Casimir bounds for V₆ as a closed ladder of 3 rungs with crossed diagonals

All 6 sites are V⁴⁺ (s = 1/2). H = Σ J Sᵢ·Sⱼ over 15 bonds (model values, cm⁻¹):
J = 200 on 1–4, 2–5, 3–6
J = 60 on 1–5, 1–6, 2–4, 2–6, 3–4, 3–5
J = 20 on 1–2, 1–3, 2–3, 4–5, 4–6, 5–6
Bound E₀, the lowest of its 64 energies, by splitting H into solvable pieces.

Bounds are rounded outwards (lower ones down, upper ones up). Gaps, the slack and its shares come from the printed numbers.

If H is a sum of pieces, E₀ is at least the sum of their lowest eigenvalues. S(A) sums the spins on the sites A, so S(A)² = Σ s(s+1) + 2Σ Sᵢ·Sⱼ. Two such spins of sizes a and b, coupled to c (written a ⊗ b → c), have S(A)·S(B) = [c(c+1) − a(a+1) − b(b+1)]/2. Images are under the 12 symmetries generated by (2 3)(5 6), (1 2)(4 5) and (1 4)(2 5)(3 6).

Minimizing each bond, E₀ ≥ −6×20×(1/2)×(1/2 + 1) − 3×200×(1/2)×(1/2 + 1) − 6×60×(1/2)×(1/2 + 1) = −810. That would need S₁·S(2…6) = −5×0.75 = −3.75, below its minimum −1.75.

A star is a site with some of its neighbours. A linear program shares the couplings among stars:
  10 S₁·S(2,4,5,6) ≥ −10×(1/2)×(2 + 1) = −15 [12 images]
  10 S₁·S(4,5) ≥ −10×(1/2)×(1 + 1) = −10 [12 images]
  120 S₁·S₄ ≥ −120×(1/2)×(1/2 + 1) = −90; likewise S₂·S₅ and S₃·S₆
Pairs in several pieces get their full J: 2×10 = 20 on 1–2; 120 + 8×10 = 200 on 1–4; 6×10 = 60 on 1–5 (and pairs equivalent by symmetry). So E₀ ≥ −12×15 − 12×10 − 3×90 = −570. No weights do better: ⟨Sᵢ·Sⱼ⟩ = −0.25 on 1–2, 1–3, 1–5, 1–6, 2–3, 2–4, 2–6, 3–4, 3–5, 4–5, 4–6, 5–6; −0.75 on 1–4, 2–5, 3–6 obeys all such inequalities at this energy. But it makes S(1…6)² = 4.5 + 2×(−12×0.25 − 3×0.75) = −6, below its minimum 0.

Adding cliques:
  10 S(1,2,4,5)² ≥ 0; likewise S(1,3,4,6)² and S(2,3,5,6)²
  20 S₁·S(4,5) ≥ −20×(1/2)×(1 + 1) = −20 [12 images]
  80 S₁·S₄ ≥ −80×(1/2)×(1/2 + 1) = −60; likewise S₂·S₅ and S₃·S₆
Pairs in several pieces get their full J: 80 + 6×20 = 200 on 1–4; 3×20 = 60 on 1–5 (and pairs equivalent by symmetry). Subtract the squares' s(s+1) terms, 120×0.75 = 90. So E₀ ≥ −12×20 − 3×60 − 90 = −510. Bicliques such as S(1,2)·S(3,4,5,6) gain nothing.

Any state's mean energy bounds E₀ from above. A collinear state with 4, 5, 6 down frustrates 1–2, 1–3, 2–3, 4–5, 4–6, 5–6 and gives −3×50 − 6×15 + 6×5 = −210. In a coupled state Sᵢ acts as gᵢS(A) (projection theorem), with g = 1 at first. Joining A to B adds the energy K times the product S(A)·S(B), where K = Σ J gᵢgⱼ over the bonds between them:
  S₂ with S₅, 1/2 ⊗ 1/2 → 0: product (0 − 0.75 − 0.75)/2 = −0.75, K = 200, energy −150.
  S₃ with S₆, 1/2 ⊗ 1/2 → 0: product (0 − 0.75 − 0.75)/2 = −0.75, K = 200, energy −150.
  S₁ with S₄, 1/2 ⊗ 1/2 → 0: product (0 − 0.75 − 0.75)/2 = −0.75, K = 200, energy −150.
So E₀ ≤ −3×150 = −450, with S = 0.

method | certified E₀ | relative gap to −462.315
15 bonds | ≥ −810.00 | 75%
+ 156 stars | ≥ −570.00 | 23%
+ 42 cliques | ≥ −510.00 | 10%
+ 130 bicliques | ≥ −510.00 | 10%
+ mixtures of S(A)², S(B)², S(A)·S(B) (<0.1 s) | ≥ −510.00 | 10%
SDP, ⟨O†O⟩ ≥ 0 for O linear in the spins (3 moments, <0.1 s) | ≥ −630.01 | 36%
SDP, O quadratic (11 moments, <0.1 s) | ≥ −462.316 | <0.001%
collinear | ≤ −210.00 | 55%
coupled | ≤ −450.00 | 2.7%
diagonalization (blocks ≤ 9, <0.1 s) | −462.316 to −462.315 | 0

Uncertified ⟨Sᵢ·Sⱼ⟩, averaged over images, in the ground state (coupled state in brackets): 0.098 (0.000) on 1–2, −0.723 (−0.750) on 1–4, −0.112 (0.000) on 1–5. The last split's slack, −462.315 + 510 = 47.685, divides among its pieces by how far their means in that state (from unrounded correlations) exceed their minima:
piece | mean | minimum | share with images
20 S₁·S(4,5) | −16.7 | −20 | 83%
80 S₁·S₄ | −57.84 | −60 | 14%
10 S(1,2,4,5)² | 0.54 | 0 | 3%

Diagonalization finds S = 0 for the ground state. It puts other total spins, led by 1, above −295.48, so at least 166.835 cm⁻¹ higher.